Weighted Anderson clusters for the spin-½ Heisenberg Lieb ladder

Each cell n ∈ ℤ has spins aₙ, bₙ, cₙ, dₙ and fₙ of length ½ (ħ = 1), and

H = Σₙ [aₙ·dₙ + dₙ·aₙ₊₁ + cₙ·fₙ + fₙ·cₙ₊₁ + 1.5 (aₙ·bₙ + bₙ·cₙ)].

Bound the ground-state energy per cell, e, by sharing each coupling among its copies in a finite cluster, equally and then optimally.

Gaps and percentage ranges come from the printed, rounded bounds, and the ranges are rounded outwards (lower ends down, upper ends up).

If the translates of K add up to H, then e is at least K's lowest level. All bounds are verified and rounded outwards. On the consecutive sites d₁, f₁, a₂, b₂, c₂, d₂, f₂ (written d₁…f₂), equal shares give

K = a₂·d₂ + d₁·a₂ + c₂·f₂ + f₁·c₂ + (3/2) (a₂·b₂ + b₂·c₂).

The sectors of K begin at −2.601 for total spin ½ (14 multiplets), −2.8352 for 3/2 (14), −1.069 for 5/2 (6) and 1.75 for 7/2 (1). The lowest is a root of 64λ⁴ + 128λ³ − 204λ² − 142λ + 19. So e ≥ −2.836.

On b₁…f₂, equal shares give

K = a₂·d₂ + d₁·a₂ + (1/2) (c₁·f₁ + c₂·f₂) + f₁·c₂ + (3/2) a₂·b₂ + (3/4) (b₁·c₁ + b₂·c₂).

The sectors of K begin at −2.899 for total spin ½ (42 multiplets), −3.0073 for 3/2 (48), −2.185 for 5/2 (27), −0.716 for 7/2 (8) and 1.75 for 9/2 (1). So e ≥ −3.008.

The lowest multiplet has ⟨c₁·f₁⟩ = −0.18 and ⟨c₂·f₂⟩ = −0.30; ⟨b₁·c₁⟩ = −0.71 and ⟨b₂·c₂⟩ = −0.26. To first order, moving part of a positive coupling to a copy with a higher mean raises the level, though the joint optimum need not follow this for every copy. Optimizing and rounding gives

K = a₂·d₂ + d₁·a₂ + 0.1 c₁·f₁ + 0.9 c₂·f₂ + f₁·c₂ + 1.5 a₂·b₂ + 0.04 b₁·c₁ + 1.46 b₂·c₂.

The sectors of K begin at −2.810 for total spin ½, −2.831 for 3/2, −2.749 for 5/2, −1.024 for 7/2 and 1.75 for 9/2. So e ≥ −2.831.

Matrix-product states of bond dimension χ give e ≤ −2.378 (χ = 2), −2.720 (χ = 4), −2.741 (χ = 8) and −2.743 (χ = 16 to 48). For 12 of the 32 clusters tried, picked by their results, the table has the lower bound with equal shares, that level's total spin, and the bound with optimized shares. A gap is the distance to −2.743 as a fraction of |e| ≈ 2.743.

cluster | spins | states | equal shares | total spin | gap | optimized | gap | time
d₁…f₂ | 7 | 128 | −2.836 | 3/2 | 3.4% | −2.836 | 3.4% | 0.02 s
a₁…c₂ | 8 | 256 | −3.202 | 0 | 17% | −3.202 | 17% | 0.02 s
b₁…d₂ | 8 | 256 | −3.044 | 1 | 11% | −3.006 | 9.6% | 0.04 s
c₁…f₂ | 8 | 256 | −2.922 | 1 | 6.5% | −2.835 | 3.4% | 0.04 s
d₁…a₃ | 8 | 256 | −2.922 | 1 | 6.5% | −2.835 | 3.4% | 0.04 s
f₁…b₃ | 8 | 256 | −3.044 | 1 | 11% | −3.006 | 9.6% | 0.04 s
b₁…f₂ | 9 | 512 | −3.008 | 3/2 | 9.7% | −2.831 | 3.2% | 0.07 s
a₁…f₂ | 10 | 1024 | −2.944 | 1 | 7.3% | −2.827 | 3.1% | 0.08 s
d₁…d₃ | 11 | 2048 | −2.882 | 3/2 | 5.1% | −2.812 | 2.5% | 0.6 s
d₁…f₃ | 12 | 4096 | −2.795 | 2 | 1.9% | −2.783 | 1.5% | 0.4 s
c₁…f₃ | 13 | 8192 | −2.859 | 3/2 | 4.2% | −2.783 | 1.5% | 0.7 s
b₁…f₃ | 14 | 16384 | −2.897 | 2 | 5.6% | −2.781 | 1.4% | 3 s

So −2.781 ≤ e ≤ −2.743. The lower bound comes from the row b₁…f₃, by a separate certificate that is not printed. The cluster a₁…c₂, which cuts d₀·a₁, f₀·c₁ on the left and a₂·d₂, c₂·f₂ on the right, leaves an optimized gap of 0.459, which is 5.0 times the 0.092 of c₁…f₂, which cuts a₁·d₁, f₀·c₁, b₁·c₁ on the left and d₂·a₃, f₂·c₃ on the right. On d₁…d₃ optimizing gains 0.070. With the rest kept equal, reweighting aₙ·dₙ, dₙ·aₙ₊₁ and fₙ·cₙ₊₁ alone recovers 15% of the unrounded gain; aₙ·bₙ and bₙ·cₙ alone, 54% (separate gains need not add up).

On b₁…f₃, the rounded shares below, listed from left to right, prove e ≥ −2.782. This cluster's −2.781 in the table above uses the shares before rounding. At the optimum, some state of the lowest level gives all copies of a term one mean. The means are uncertified.

term | copies' means at equal shares | new shares | common mean at the optimum | trial state
aₙ·dₙ | −0.33, −0.40 | 0.58, 0.42 | −0.377 | −0.360
dₙ·aₙ₊₁ | −0.40, −0.33 | 0.44, 0.56 | −0.377 | −0.360
cₙ·fₙ | −0.21, −0.26, −0.37 | 0.04, 0.57, 0.39 | −0.369 | −0.360
fₙ·cₙ₊₁ | −0.53, −0.48 | 0.47, 0.53 | −0.379 | −0.360
aₙ·bₙ | −0.47, −0.47 | 0.78, 0.72 | −0.424 | −0.434
bₙ·cₙ | −0.70, −0.33, −0.33 | 0.02, 0.77, 0.71 | −0.428 | −0.434

The classical energy is −1.75, so fluctuations deepen it by 56.7 to 59.0%. Linear spin-wave theory gives −2.6831, above [−2.781, −2.743].

With coupling J on aₙ·bₙ and bₙ·cₙ, the cluster b₁…f₂ has these rounded best shares. The upper bounds use χ ≤ 16.

J | equal-share bound | shares of cₙ·fₙ | bₙ·cₙ | e ≥ | e ≤
0.375 | −2.113 | 0.3, 0.7 | 0.05, 0.325 | −2.092 | −1.905
0.75 | −2.353 | 0.2, 0.8 | 0, 0.75 | −2.287 | −2.141
2.25 | −3.778 | 0, 1 | 0, 2.25 | −3.487 | −3.420
3 | −4.600 | 0, 1 | 0, 3 | −4.182 | −4.128